An electron in a layer with an electric field and a Robin wall: local-energy bounds

In effective atomic units, H = −½ d²/dz² + 0.25z acts in the 1D continuum region 0 < z < 3, with ∂ψ/∂z = 0.25ψ at z = 0 and ψ = 0 at z = 3. The electric force is 0.25, towards the left wall. Bound E, the lowest level, from both sides.

Bounds, including intermediate ones, are rounded outwards (lower ones down, upper ones up). Gaps and shortfalls come from the printed numbers.

Since 0.25z ≥ 0, and the lowest level without it is at least 0.209, E ≥ 0.2090.

Put z = 3x and write ψ = f(x). On 0 < x < 1,
  Hf = [−2f″ + 27x f]/36.
The boundary conditions are f′(0) = (3/4)f(0) and f(1) = 0. If f > 0 inside, E lies between the extremes of the local energy e = Hf/f (Barta). For e to stay finite, f needs f″(1) = 0.

For f = a₀ + a₁x + a₂x² + a₃x³ that means 3a₀ − 4a₁ = 0, a₀ + a₁ + a₂ + a₃ = 0 and a₂ + 3a₃ = 0, so f = 8 + 6x − 21x² + 7x³ = (1 − x)(8 + 14x − 7x²). Then e = (28 + 72x + 126x² − 63x³)/(96 + 168x − 84x²), which is least at x = 0 and greatest at x = 1, so 7/24 ≤ E ≤ 163/180.

Degree 4 allows:
  f = (1 − x)(4 + 7x − 11x² + 5x³) = 4 + 3x − 18x² + 16x³ − 5x⁴,
  f′ = 3 − 36x + 48x² − 20x³,
  f″ = −36 + 96x − 60x²,
  36·Hf = 72 − 84x + 201x² − 486x³ + 432x⁴ − 135x⁵,
  e = (24 − 4x + 63x² − 99x³ + 45x⁴)/(48 + 84x − 132x² + 60x³).
Expand both polynomials in x^j(1 − x)^(4 − j):
j | numerator | denominator | ratio
0 | 24 | 48 | 0.500
1 | 92 | 276 | 0.333
2 | 195 | 408 | 0.478
3 | 111 | 240 | 0.463
4 | 29 | 60 | 0.483
The denominators are positive, so f has no other zero and e is a weighted mean of the ratios. Rows 1 and 0 prove 0.333 ≤ E ≤ 0.500. Subdivision sharpens that to 0.414 ≤ E ≤ 0.500, with e least near x = 0.26.

Degree 9 does better:
  f = (1 − x)(48 + 84x − 104x² − 42x³ + 120x⁴ − 35x⁵ − 35x⁶ + 29x⁷ − 6x⁸) = 48 + 36x − 188x² + 62x³ + 162x⁴ − 155x⁵ + 64x⁷ − 35x⁸ + 6x⁹,
  f′ = 36 − 376x + 186x² + 648x³ − 775x⁴ + 448x⁶ − 280x⁷ + 54x⁸,
  f″ = −376 + 372x + 1944x² − 3100x³ + 2688x⁵ − 1960x⁶ + 432x⁷,
  36·Hf = 752 + 552x − 2916x² + 1124x³ + 1674x⁴ − 1002x⁵ − 265x⁶ − 864x⁷ + 1728x⁸ − 945x⁹ + 162x¹⁰,
  e = (752 + 1304x − 1612x² − 488x³ + 1186x⁴ + 184x⁵ − 81x⁶ − 945x⁷ + 783x⁸ − 162x⁹)/(1728 + 3024x − 3744x² − 1512x³ + 4320x⁴ − 1260x⁵ − 1260x⁶ + 1044x⁷ − 216x⁸).
Expand both polynomials in x^j(1 − x)^(9 − j):
j | numerator | denominator | ratio
0 | 752 | 1728 | 0.43519
1 | 8072 | 18576 | 0.43454
2 | 35892 | 82656 | 0.43423
3 | 87908 | 202104 | 0.43496
4 | 132182 | 303696 | 0.43524
5 | 128406 | 296028 | 0.43376
6 | 82527 | 190116 | 0.43409
7 | 34188 | 78480 | 0.43563
8 | 8304 | 19116 | 0.43440
9 | 921 | 2124 | 0.43362
Rows 9 and 7, rounded outwards, prove 0.43361 ≤ E ≤ 0.43563. Subdivision sharpens that to 0.43361 ≤ E ≤ 0.43519, with e least at x = 1.

The next level is Δ ≈ 1.24 higher. Polynomials fitted to flatten e about a numerical solution's energy, checked exactly, give:
degree | lower | upper | gap/Δ | seconds
5 | 0.418 | 0.467 | 0.040 | 0.007
7 | 0.4341 | 0.4353 | 9.7e-4 | 0.01
9 | 0.434654 | 0.434721 | 5.4e-5 | 0.02
11 | 0.4346864 | 0.4346879 | 1.2e-6 | 0.02
14 | 0.4346871329 | 0.4346871353 | 1.9e-9 | 0.03

At E ≈ 0.4347 the eigenfunction's series begins 1 + 0.75x − 3.91x² + 1.27x³ + 3.39x⁴ − 3.14x⁵, and f/48 begins 1 + 0.75x − 3.92x² + 1.29x³ + 3.38x⁴ − 3.23x⁵. The printed f of degree 9 has ⟨z⟩ ≈ 0.8301, against 0.8302 for the eigenfunction (both uncertified). Its bounds are 0.0013 Δ apart, while its mean energy is only 5.6e-9 Δ above E (from unrounded values). The comparison bound falls short of the best upper bound by 0.18 Δ (potential's minimum).

Local-energy bounds on the same level with ∂ψ/∂z = −σψ at z = 3:
σ | lower | upper
0 | 0.3741 | 0.3742
0.3 | 0.3886 | 0.3887
3 | 0.4204 | 0.4205
∞ (ψ = 0) | 0.4346 | 0.4347